Glauber dynamics of the Widom–Rowlinson mixture on the kagome lattice

Every site of the kagome lattice (each site has 4 neighbours) has a particle A or B, or none (0). A configuration's weight has a factor 0 per bond that joins A to B and 1/5 per particle. At rate 1 each site is redrawn given the rest. Bound the generator's least nonzero decay rate Δ, for all large periodic systems whose sides are multiples of 6 cells.

All bounds and ranges are rounded outwards (lower limits down, upper ones up). The percentage width comes from the printed bounds.

Dobrushin's bound. A one-site difference between two coupled copies heals at rate 1. It spreads to a neighbour no faster than its influence, the total variation by which it changes that neighbour's law. So Δ ≥ 1 − Σ influence. Throughout, outside neighbours are treated as independent, even if shared or adjacent, which only adds cases. A site's law, as one neighbour (the partner) changes, with one row for each value of its odds, up to symmetry:
other neighbours | odds A:0:B without the partner | odds if the partner is A, 0, B | influence
AAB | 0:1:0 | 0:1:0, 0:1:0, 0:1:0 | 0
000 | 1:5:1 | 1:5:0, 1:5:1, 0:5:1 | 1/6
AAA | 1:5:0 | 1:5:0, 1:5:0, 0:1:0 | 1/6
Here 1 − (4·1/6) gives Δ ≥ 1/3.

Pairs. Minus the generator is a sum H of projectors hₓ = 1 − (conditional average over site x), which commute unless adjacent, so H² ≥ H + Σ{h,h′} over bonds. Also {h,h′} ≥ −c(h + h′), with c the two sites' maximal correlation given the rest. The largest distinct values:
their odds without each other | joint weights | c²
1:5:0, 0:5:1 | [[0,1,0], [0,5,1], [0,0,0]] | 1²/(1·6·6·1) = 1/36
So the largest c equals the largest influence, and this gains nothing on Dobrushin.

Clusters. A semidefinite program shares the products in H² among the bonds and the connected sets of k sites, so that each set's Σb{h,h′} + Σah is ≥ 0 for every boundary. Then Δ ≥ 1 − Σa, summed over the sets that contain a site.
k | shapes | boundary cases | Δ ≥ (each a constant) | Δ ≥ (each a depends on the neighbours) | unknowns in the latter | seconds
2 | 1 | 9 | 0.333 | 0.333 | 7 | 0.02
3 | 2 | 67 | 0.419 | 0.442 | 39 | 0.1
Without the positive products of non-neighbours, k = 3 gives 0.442.

Upper bound. Δ ≤ ⟨H²⟩/⟨H⟩ for any test function. Take Σεₓuₓ, with u = 1, 0, −1 on A, 0, B and ε of one sign. With dₓ = hₓuₓ, the ratio is 1 + 2Σ_bonds Re(ε*ε′)⟨dd′⟩/Σ_sites |ε|²⟨d²⟩. Each average lies between its extremes over all boundary conditions of a surrounding patch:
patch | ⟨d²⟩ | ⟨dd′⟩ | Δ ≤
7 sites (0.02 s) | 0.173 to 0.256 | −0.0414 to −0.019 | 0.704
10 sites (0.03 s) | 0.173 to 0.218 | −0.0314 to −0.019 | 0.652
12 sites (0.2 s) | 0.173 to 0.197 | −0.0283 to −0.019 | 0.615
Per cell, the last is 1 + (−12·0.019)/(3·0.197). So 0.442 ≤ Δ ≤ 0.615, a width of 28% of the upper bound.